A lower bound worked in full for H₂SiPH₂ with its H1–Si–P–H3 dihedral at 120°, (3e, 3o)

The model geometry is Cs, with these bond lengths in Å: Si–P 2.26; Si–H1, Si–H2 1.50; P–H3, P–H4 1.42. Angles: H1–Si–P 108°, H3–P–Si 96°. Dihedrals: H1–Si–P–H3 169°, H2–Si–P–H3 −74°. From there the two halves turn rigidly about Si–P, until the dihedral H1–Si–P–H3 is 120°. H is the Coulomb Hamiltonian of 3 electrons in the 3 natural orbitals of a doublet CASSCF/cc-pVDZ solution, with 15 inner orbitals kept full.

Orbitals (main atomic weights):
1: on P; P 3p 61%, P 3s 18%
2: on Si; Si 3p 74%, Si 3s 17%
3: σ*(Si–P); P 3p 35%, Si 3p 21%, non-valence 30%

With E_pq = Σ_σ a†_pσ a_qσ, and leaving out the constant energy of the nuclei and inner orbitals, H = Σ h_pq E_pq + ½ Σ (pq|rs)(E_pq E_rs − δ_qr E_ps). The integrals below, rounded to whole millihartrees (mEh), define this finite model, whose lower bounds say nothing about the continuum. Those not related to them by permutation symmetry are zero.
h₁₁ = −1028, h₂₂ = −771, h₃₃ = −584, h₁₂ = −4, h₁₃ = 5, h₂₃ = −45
(11|11) = 399, (22|22) = 396, (33|33) = 404, (11|22) = 228, (11|33) = 389, (22|33) = 237
(12|12) = 25, (13|13) = 89, (23|23) = 20
(11|12) = −35, (11|13) = −46, (11|23) = 38, (12|13) = 28, (12|22) = 44, (12|23) = −12, (12|33) = −33, (13|22) = 35, (13|23) = −21, (13|33) = −48, (22|23) = −30, (23|33) = 37

Enclose its lowest doublet energy E by a trial state and a certificate short enough to check.

Energy bounds are rounded outwards (lower ones down, upper ones up), and floors on eigenvalues and the certificate's constant are rounded down. Gaps come from the printed energies.

The determinant Φ with occupations |210⟩ has E₀ = 2h₁₁ + h₂₂ + (11|11) + 2(11|22) − (12|12) = −1997. These orthogonal functions have its spin:
E₃₁²Φ/2, with coupling to Φ (13|13) = 89, lies −2h₁₁ + 2h₃₃ − (11|11) + (33|33) − 2(11|22) + 2(22|33) + (12|12) − (23|23) = 916 above it
E₂₁E₃₁Φ, with coupling to Φ (12|13) = 28, lies −2h₁₁ + h₂₂ + h₃₃ − (11|11) + (22|22) − 2(11|22) + 2(22|33) + (12|12) − (23|23) = 721 above it
E₃₁E₃₂Φ, with coupling to Φ (13|23) = −21
E₂₁E₃₂Φ, with squared norm 2 and coupling to Φ −h₁₃ − (11|13) + 2(12|23) − (13|22) = −18
On Φ and these, H − E₀ has the lower triangle [0; 89, 916; 28, −38, 721; −21, 49, 12, 894; −18, 20, −35, 58, 877]. The coefficients 1, −0.1, −0.04, 0.03, 0.02 give E ≤ −1997 − 11.1322/1.0133 ≤ −2007.98. Full CI, which is numerically exact, gives E ≤ −2008.145, so the correlation energy E₀ − E is 11.145 mEh.

On 3 electrons, H is a sum over pairs of K = (h + h′)/2 + v, where h and h′ act on the pair's two electrons and v is their repulsion. A doublet has on average 1.5 singlet and 1.5 triplet pairs. Each costs at least K's lowest eigenvalue for its spin (the D condition). The normalized pair 11 has 2×(−1028)/2 + 399 = −629.0, and 12 has (−1028 − 771)/2 + 228 ± 25. Here are K's blocks, as rounded lower triangles, each with a floor on its eigenvalues that was proved by exact elimination.
Singlet 11, 12, 13, 22, 23, 33: [−629.0; −52.3, −646.5; −61.5, 43.5, −328.0; 25.0, 59.4, −17.0, −375.0; 39.6, 25.5, −56.0, −74.2, −420.5; 89.0, −29.7, −64.3, 20.0, 20.5, −180.0] ≥ −715.8
Triplet 12, 13, 23: [−696.5; −12.5, −506.0; −49.5, −14.0, −460.5] ≥ −707.6
So E ≥ −1.5×715.8 − 1.5×707.6 = −2135.1, a gap of 1139% of the correlation energy.

Holes give the Q condition. The full shell has the Fock elements F₁₁ = −1028 + 399 + 2×228 − 25 + 2×389 − 89 = 491, F₂₂ = −771 + 396 + 2×228 − 25 + 2×237 − 20 = 510, F₃₃ = −584 + 404 + 2×389 − 89 + 2×237 − 20 = 963, F₁₂ = −40, F₁₃ = −7 and F₂₃ = 10, and the energy tr(h + F) = −419. Its 3 holes have −F for h and the same repulsion, and form 1.5 singlet and 1.5 triplet pairs.
Singlet 11, 12, 13, 22, 23, 33: [−92.0; −21.2, −247.5; −60.1, 61.0, −249.0; 25.0, 90.5, −17.0, −114.0; 39.6, 26.5, −34.0, −49.5, −479.5; 89.0, −29.7, −62.9, 20.0, 45.3, −559.0] ≥ −598.5
Triplet 12, 13, 23: [−297.5; 5.0, −427.0; −50.5, 8.0, −519.5] ≥ −531.3
So E ≥ −419 − 1.5×598.5 − 1.5×531.3 = −2113.7, a gap of 947%.

Subtracting squares first does better. Let γ_pq = ⟨E_pq⟩ and Γ_pq,rs = Σ_στ ⟨a†_pσ a†_qτ a_sτ a_rσ⟩ = Γ_qp,sr = Γ_rs,pq in a real state, so that ⟨H⟩ = Σ h_pq γ_pq + ½ Σ (pr|qs) Γ_pq,rs. ‖B‖² is ⟨B†B⟩ summed over any spin components, P†_pq = a†_p↑a†_q↓ + a†_q↑a†_p↓ (one term if p = q), and σ_pq = a†_p σ a_q with Pauli's matrices.
s₁ = ‖P†₁₁ − 0.33P†₁₂ + 0.11P†₃₃ + 0.07P†₂₃‖² = 1.2397 − 1.1089γ₁₁ − 0.1138γ₂₂ − 0.017γ₃₃ + 0.66γ₁₂ + 0.0462γ₁₃ − 0.0154γ₂₃ + 0.5Γ₁₁,₁₁ + 0.1089Γ₁₂,₁₂ + 0.1089Γ₁₂,₂₁ + 0.0049Γ₂₃,₂₃ + 0.0049Γ₂₃,₃₂ + 0.00605Γ₃₃,₃₃ − 0.66Γ₁₁,₁₂ + 0.14Γ₁₁,₂₃ + 0.11Γ₁₁,₃₃ − 0.0462Γ₁₂,₂₃ − 0.0462Γ₁₂,₃₂ − 0.0726Γ₁₂,₃₃ + 0.0154Γ₂₃,₃₃
s₂ = ‖P†₁₁ − 0.99P†₁₃ + 0.11P†₃₃ + 0.05P†₂₃‖² = 2.9773 − 1.9801γ₁₁ − 0.0025γ₂₂ − 0.9947γ₃₃ + 0.099γ₁₂ + 2.1978γ₁₃ − 0.011γ₂₃ + 0.5Γ₁₁,₁₁ + 0.9801Γ₁₃,₁₃ + 0.9801Γ₁₃,₃₁ + 0.0025Γ₂₃,₂₃ + 0.0025Γ₂₃,₃₂ + 0.00605Γ₃₃,₃₃ − 1.98Γ₁₁,₁₃ + 0.1Γ₁₁,₂₃ + 0.11Γ₁₁,₃₃ − 0.099Γ₁₃,₂₃ − 0.099Γ₁₃,₃₂ − 0.2178Γ₁₃,₃₃ + 0.011Γ₂₃,₃₃
s₃ = ‖P†₁₃ + 0.31P†₁₂ − 0.03P†₂₃‖² = 2.194 − 1.0961γ₁₁ − 0.097γ₂₂ − 1.0009γ₃₃ + 0.06γ₁₂ + 0.0186γ₁₃ − 0.62γ₂₃ + 0.0961Γ₁₂,₁₂ + 0.0961Γ₁₂,₂₁ + Γ₁₃,₁₃ + Γ₁₃,₃₁ + 0.0009Γ₂₃,₂₃ + 0.0009Γ₂₃,₃₂ + 0.62Γ₁₂,₁₃ − 0.0186Γ₁₂,₂₃ + 0.62Γ₁₂,₃₁ − 0.0186Γ₁₂,₃₂ − 0.06Γ₁₃,₂₃ − 0.06Γ₁₃,₃₂
s₄ = ‖P†₁₃ − 0.89P†₂₂ − 0.5P†₁₁ − 0.06P†₃₃‖² = 3.0457 − 1.25γ₁₁ − 0.7921γ₂₂ − 1.0036γ₃₃ + 1.12γ₁₃ + 0.125Γ₁₁,₁₁ + Γ₁₃,₁₃ + Γ₁₃,₃₁ + 0.39605Γ₂₂,₂₂ + 0.0018Γ₃₃,₃₃ − Γ₁₁,₁₃ + 0.445Γ₁₁,₂₂ + 0.03Γ₁₁,₃₃ − 1.78Γ₁₃,₂₂ − 0.12Γ₁₃,₃₃ + 0.0534Γ₂₂,₃₃
s₅ = ‖σ₁₃ − 0.1σ₃₁ − 0.05σ₂₁ + 0.04σ₂₂‖² = 0.0375γ₁₁ + 0.0048γ₂₂ + 3γ₃₃ − 0.012γ₁₂ − 0.005Γ₁₂,₁₂ − 0.0025Γ₁₂,₂₁ − 2.02Γ₁₃,₁₃ − 1.01Γ₁₃,₃₁ − 0.0048Γ₂₂,₂₂ + 0.3Γ₁₁,₂₃ + 0.6Γ₁₁,₃₃ − 0.02Γ₁₂,₁₃ + 0.012Γ₁₂,₂₂ − 0.144Γ₁₂,₂₃ − 0.01Γ₁₂,₃₁ − 0.072Γ₁₂,₃₂

In ⟨H⟩ − 230s₁ − 54s₂ − 76.5s₃ − 53.8s₄ − 34.4s₅, these coefficients change:
constant: −1.2397×230 − 2.9773×54 − 2.194×76.5 − 3.0457×53.8 ≥ −777.61
γ₁₁: −1028 + 1.1089×230 + 1.9801×54 + 1.0961×76.5 + 1.25×53.8 − 0.0375×34.4 ≈ −516.22
γ₂₂: −771 + 0.1138×230 + 0.0025×54 + 0.097×76.5 + 0.7921×53.8 − 0.0048×34.4 ≈ −694.82
γ₃₃: −584 + 0.017×230 + 0.9947×54 + 1.0009×76.5 + 1.0036×53.8 − 3×34.4 ≈ −499.01
γ₁₂: −8 − 0.66×230 − 0.099×54 − 0.06×76.5 + 0.012×34.4 ≈ −169.32
γ₁₃: 10 − 0.0462×230 − 2.1978×54 − 0.0186×76.5 − 1.12×53.8 ≈ −180.99
γ₂₃: −90 + 0.0154×230 + 0.011×54 + 0.62×76.5 ≈ −38.43
Γ₁₁,₁₁: 199.5 − 0.5×230 − 0.5×54 − 0.125×53.8 ≈ 50.78
Γ₁₂,₁₂: 228 − 0.1089×230 − 0.0961×76.5 + 0.005×34.4 ≈ 195.77
Γ₁₂,₂₁: 25 − 0.1089×230 − 0.0961×76.5 + 0.0025×34.4 ≈ −7.31
Γ₁₃,₁₃: 389 − 0.9801×54 − 76.5 − 53.8 + 2.02×34.4 ≈ 275.26
Γ₁₃,₃₁: 89 − 0.9801×54 − 76.5 − 53.8 + 1.01×34.4 ≈ −59.48
Γ₂₂,₂₂: 198 − 0.39605×53.8 + 0.0048×34.4 ≈ 176.86
Γ₂₃,₂₃: 237 − 0.0049×230 − 0.0025×54 − 0.0009×76.5 ≈ 235.67
Γ₂₃,₃₂: 20 − 0.0049×230 − 0.0025×54 − 0.0009×76.5 ≈ 18.67
Γ₃₃,₃₃: 202 − 0.00605×230 − 0.00605×54 − 0.0018×53.8 ≈ 200.18
Γ₁₁,₁₂: −70 + 0.66×230 = 81.8
Γ₁₁,₁₃: −92 + 1.98×54 + 53.8 = 68.72
Γ₁₁,₂₂: 25 − 0.445×53.8 ≈ 1.06
Γ₁₁,₂₃: 56 − 0.14×230 − 0.1×54 − 0.3×34.4 = 8.08
Γ₁₁,₃₃: 89 − 0.11×230 − 0.11×54 − 0.03×53.8 − 0.6×34.4 ≈ 35.51
Γ₁₂,₁₃: 76 − 0.62×76.5 + 0.02×34.4 ≈ 29.26
Γ₁₂,₂₂: 88 − 0.012×34.4 ≈ 87.59
Γ₁₂,₂₃: −24 + 0.0462×230 + 0.0186×76.5 + 0.144×34.4 ≈ −7
Γ₁₂,₃₁: 56 − 0.62×76.5 + 0.01×34.4 ≈ 8.91
Γ₁₂,₃₂: 70 + 0.0462×230 + 0.0186×76.5 + 0.072×34.4 ≈ 84.53
Γ₁₂,₃₃: −42 + 0.0726×230 ≈ −25.3
Γ₁₃,₂₂: −24 + 1.78×53.8 ≈ 71.76
Γ₁₃,₂₃: −66 + 0.099×54 + 0.06×76.5 ≈ −56.06
Γ₁₃,₃₂: −42 + 0.099×54 + 0.06×76.5 ≈ −32.06
Γ₁₃,₃₃: −96 + 0.2178×54 + 0.12×53.8 ≈ −77.78
Γ₂₂,₃₃: 20 − 0.0534×53.8 ≈ 17.13
Γ₂₃,₃₃: 74 − 0.0154×230 − 0.011×54 ≈ 69.86
Sharing each, unrounded, among its equal moments gives new integrals, and a new K.
Singlet 11, 12, 13, 22, 23, 33: [−414.67; −2.02, −417.06; −15.40, 9.48, −291.83; 1.06, 2.07, 50.74, −341.11; 5.71, −6.48, −86.39, −56.01, −342.58; 35.51, −17.89, −118.99, 17.13, 35.81, −98.64] ≥ −418.71
Triplet 12, 13, 23: [−402.43; 0.56, −172.87; −0.52, −54.33, −379.92] ≥ −402.45
So E ≥ −777.61 − 1.5×418.71 − 1.5×402.45 = −2009.35, a gap of 11%, and with the short trial state −2009.35 ≤ E ≤ −2007.98.

What each square buys, with the weights optimized afresh each time:
square | E ≥ with those up to it | E ≥ with all but it
s₁ | −2075.9 | −2095.4
s₂ | −2046.1 | −2028.2
s₃ | −2020.5 | −2033.0
s₄ | −2011.9 | −2020.4
s₅ | −2009.4 | −2011.9

A semidefinite program over all squares of aa, a†a† and a†a (DQG) certifies −2008.197 (a gap of 0.47%, in 0.01 s). Adding T1 and T2′, the sums of two squares of cubic operators whose three-electron terms cancel, gives −2008.146 (exact but for rounding).